The mixture A₅B₃C₂ in a two-dimensional trap, with Gaussian forces

Five bosons A of mass 4, three bosons B of mass 1 and two bosons C of mass 1 move in ℝ², each with p²/2m + ½mx² (ħ = ω = 1). A pair at distance r has V = 0 for AA, V = 2 exp(−r²) for AB, V = exp(−r²) for AC, V = −0.5 exp(−r²) for BB, V = −2 exp(−r²) for BC and V = 0.5 exp(−r²) for CC. E is the ground-state energy.

Bounds, including those on the pairs' levels, are rounded outwards (lower ones down, upper ones up); a tiny safety margin can shift even round values. The gap and percentages come from the printed numbers.

The total mass is 20 + 3 + 2 = 25. Post's identity makes H − 1 a sum of pair terms ½wp² + ½kr² + V, with k = mm′/25 and w = (m + m′)²/(25mm′). Bazley's projection certifies their levels.
pair | number | k | w | √(wk) | first order | level ≥
AA | 10 | 16/25 | 4/25 | 0.3200 | 0.3200 + 0 | 0.3199
AB | 15 | 4/25 | 1/4 | 0.2000 | 0.2000 + 0.8889 | 0.5643
AC | 10 | 4/25 | 1/4 | 0.2000 | 0.2000 + 0.4444 | 0.4711
BB | 3 | 1/25 | 4/25 | 0.08000 | 0.0800 − 0.1667 | −0.1701
BC | 6 | 1/25 | 4/25 | 0.08000 | 0.0800 − 0.6667 | −1.2770
CC | 1 | 1/25 | 4/25 | 0.08000 | 0.0800 + 0.1667 | 0.1689
So E ≥ 1 + 10 × 0.3199 + 15 × 0.5643 + 10 × 0.4711 − 3 × 0.1701 − 6 × 1.2770 + 0.1689 = 9.3711.

The internal kinetic energy of A₅, B₃ and C₂ can be reshared, since any normalized mix of pᵢ − P/N, pⱼ − P′/N′ and two species' relative momentum is conjugate to r, with P and P′ their total momenta. A share s from N bosons of total mass M gives like pairs w = 4s/M, and n unlike pairs √w = Σ√(s(N − 1)²/Mn) + √((M + M′)²/25MM′n). A gives 0.803 (was 4/5) to AA, 0.138 (was 3/25) to AB and 0.059 (was 2/25) to AC; B gives 0.2 (was 4/5) to AB, 0.194 (was 3/25) to BB and 0.606 (was 2/25) to BC; C gives 0.121 (was 4/5) to AC, 0.86 (was 3/25) to BC and 0.019 (was 2/25) to CC (1.6 s to optimize).
pair | w, rounded down | √(wk) | first order | level ≥
AA | 0.803 × 1/5 ≥ 0.16060 | 0.320599 | 0.3206 + 0 | 0.3205
AB | [√(0.138 × 4/75) + √(0.2 × 4/45) + √(529/22500)]² ≥ 0.13872 | 0.1490 | 0.1490 + 1.0357 | 0.5114
AC | [√(0.059 × 2/25) + √(0.121 × 1/20) + √(121/2500)]² ≥ 0.13431 | 0.1466 | 0.1466 + 0.5219 | 0.4279
BB | 0.194 × 4/3 ≥ 0.25866 | 0.1017 | 0.1017 − 0.1411 | −0.1063
BC | [√(0.606 × 2/9) + √(0.86 × 1/12) + √(1/36)]² ≥ 0.64214 | 0.1603 | 0.1603 − 0.3995 | −0.7196
CC | 0.019 × 2 ≥ 0.038000 | 0.03899 | 0.0390 + 0.2532 | 0.1297
Now E ≥ 1 + 10 × 0.3205 + 15 × 0.5114 + 10 × 0.4279 − 3 × 0.1063 − 6 × 0.7196 + 0.1297 = 11.6482.

From above take exp(−½Σar²), with a = 0.7 for AA, 0.0023 for AB, 0.034 for AC, 0.24 for BB, 0.41 for BC and 0.11 for CC. A pair has ⟨r²⟩ = R and ⟨exp(−r²)⟩ = (1 + R)^(−1), where R is its resistance in a network of conductances a. Modes within A have stiffness 5 × 0.7 + 3 × 0.0023 + 2 × 0.034 = 3.5749, within B have stiffness 5 × 0.0023 + 3 × 0.24 + 2 × 0.41 = 1.5515 and within C have stiffness 5 × 0.034 + 3 × 0.41 + 2 × 0.11 = 1.62. Energies are rounded up.
pair | R | (1/2)a(1/m + 1/m′) | (1/2)kR | ⟨V⟩ | all such pairs
AA | 2/3.5749 ≈ 0.5595 | 0.1750 | 0.1791 | 0 | 3.5410
AB | (4/5)/3.5749 + (2/3)/1.5515 + 1/0.3332 ≈ 3.655 | 0.0015 | 0.2924 | 0.4297 | 10.8540
AC | (4/5)/3.5749 + (1/2)/1.62 + 1/0.3740 ≈ 3.206 | 0.0213 | 0.2565 | 0.2378 | 5.1560
BB | 2/1.5515 ≈ 1.289 | 0.2400 | 0.0258 | −0.2184 | 0.1422
BC | (2/3)/1.5515 + (1/2)/1.62 + 1/2.4913 ≈ 1.13973 | 0.4100 | 0.0228 | −0.9346 | −3.0108
CC | 2/1.62 ≈ 1.235 | 0.1100 | 0.0247 | 0.2238 | 0.3585
With the centre of mass, E ≤ 18.0409.

So 11.6482 ≤ E ≤ 18.0409. The gap 6.3927 is 42% of the trial state's Σ|⟨V⟩| = 15.3, and resharing closed 26% of Post's. Gaussians of the unrounded widths overshoot the reshared levels by totals of 0.0213 for AA, 3.4452 for AB, 0.8735 for AC, 0.0421 for BB, 0.5370 for BC and 0.1342 for CC, leaving 1.3394 for the trial state's extra kinetic energy and rounding. Repulsion wins, as E is above the free 10.

Changing only AB gives:
V for AB | A's share to AB | Post | reshared | upper
−2 exp(−r²) | 0.651 | −15.628 | −13.229 | −9.443
exp(−r²) | 0.097 | 7.973 | 10.448 | 14.383
4 exp(−r²) | 0.172 | 10.638 | 12.800 | 23.554